Temple and Schur bounds for Cr₄ as a butterfly

All 4 sites are Cr³⁺ (s = 3/2). H = Σ J Sᵢ·Sⱼ over 5 bonds (model values, cm⁻¹):
J = 20 on 1–2
J = 11 on 2–4
J = 10 on 1–3, 1–4
J = 8 on 2–3
Bound E(S), the lowest energy of total spin S, and find the ground state's spin.

Bounds are rounded outwards (lower ones down, upper ones up), and the squared elements w and the terms of Schur's sum are rounded up. Errors and differences come from the printed numbers.

With S(…) summing spins, H is H₀ = 20 S₁·S₂ + 10 S(1,2)·S(3,4) plus V = −2 S₂·S₃ + S₂·S₄. If S(1,2) and S(3,4) have spins a and b, H₀ has Kambe's levels ε = 5 a(a+1) − 5 b(b+1) + 5 S(S+1) − 75. Piece by piece,
  −2 S₂·S₃ ≥ −2×(3/2)×(3/2) = −4.5
  S₂·S₄ ≥ −(3/2)×(3/2 + 1) = −3.75
So V ≥ −4.5 − 3.75 = −8.25.

By Weyl, a sector's nth level is at least its nth ε − 8.25; ρ is this bound for n = 2. Its first Kambe state has ⟨H⟩ = η ≥ E, where each bond of V adds J × projection factors × the dot product of the groups it joins. V's squared elements w to other states follow from 6j symbols, and only nonzero ones are listed. Temple gives E ≥ η − Σw/(ρ − η) if η < ρ. The Schur complement gives E ≥ L if L < ρ and Σ w/(ε − 8.25 − L) ≤ η − L.

S = 2, 11 multiplets: (a, b) = (1, 3) at ε = −95, (0, 2) at −75, (2, 3) at −75, (1, 2) at −65, …
  η = −95 − 2×(1/2)×(1/2)×(−4) + 1×(1/2)×(1/2)×(−4) = −94, and ρ = −83.25.
  To (0, 2) at −75: w = (−2 − 1)²×21/16 < 11.813
  To (2, 3) at −75: w = (−2 + 1)²×6/5 = 1.2
  To (1, 2) at −65: w = (−2 − 1)²×7/40 = 1.575
  To (2, 2) at −45: w = (−2 − 1)²×3/50 = 0.54
  Temple: E ≥ −94 − 15.128/10.75 ≥ −95.408.
  Schur: L = −95.176 works, as 11.813/11.926 + 1.2/11.926 + 1.575/21.926 + 0.54/41.926 ≤ 0.99053 + 0.10063 + 0.07184 + 0.01288 = 1.17588 ≤ 1.176.

S = 1, 9 multiplets: (a, b) = (2, 3) at ε = −95, (1, 2) at −85, (0, 1) at −75, (1, 1) at −65, …
  η = −95 − 2×(1/2)×(1/2)×(−8) + 1×(1/2)×(1/2)×(−8) = −93, and ρ = −93.25.
  To (1, 2) at −85: w = (−2 − 1)²×63/50 = 11.34
  To (2, 2) at −65: w = (−2 − 1)²×7/40 = 1.575
  To (3, 3) at −65: w = (−2 + 1)²×1/4 = 0.25
  To (3, 2) at −35: w = (−2 − 1)²×1/400 = 0.0225
  Temple fails, as η ≥ ρ.
  Schur: L = −96.533 works, as 11.34/3.283 + 1.575/23.283 + 0.25/23.283 + 0.0225/53.283 ≤ 3.45416 + 0.06765 + 0.01074 + 0.00043 = 3.53298 ≤ 3.533.

Diagonalization certifies −94.75808 ≤ E(2) ≤ −94.75807. Errors from that upper end, relative to η − E ≈ −94 + 94.75807 = 0.75807, with Schur and Ritz keeping the lowest Kambe states exactly:
  Weyl: ≥ −103.25 (1120%)
  Temple: ≥ −95.408 (86%)
  1 state: ≥ −95.176 (55%), ≤ −94 (100%)
  3 states: ≥ −94.800 (5.5%), ≤ −94.657 (13%)
  7 states: ≥ −94.75813 (<0.01%), ≤ −94.75776 (0.041%)
Second-order perturbation theory, −94 − 11.813/20 − 1.2/20 − 1.575/30 − 0.54/50 ≈ −94.714, is too high by 5.8% of η − E.

For other spins Weyl gives E(0) ≥ −83.25 from (0, 0), E(3) ≥ −83.25 from (0, 3), E(4) ≥ −33.25 from (1, 3), and no less for the rest. That leaves S = 1 and 2 open. With every sector diagonalized, E(2) ≤ −94.75807 and any other spin has E ≥ −94.3788, so 2 is lowest, by at least 0.37927 cm⁻¹.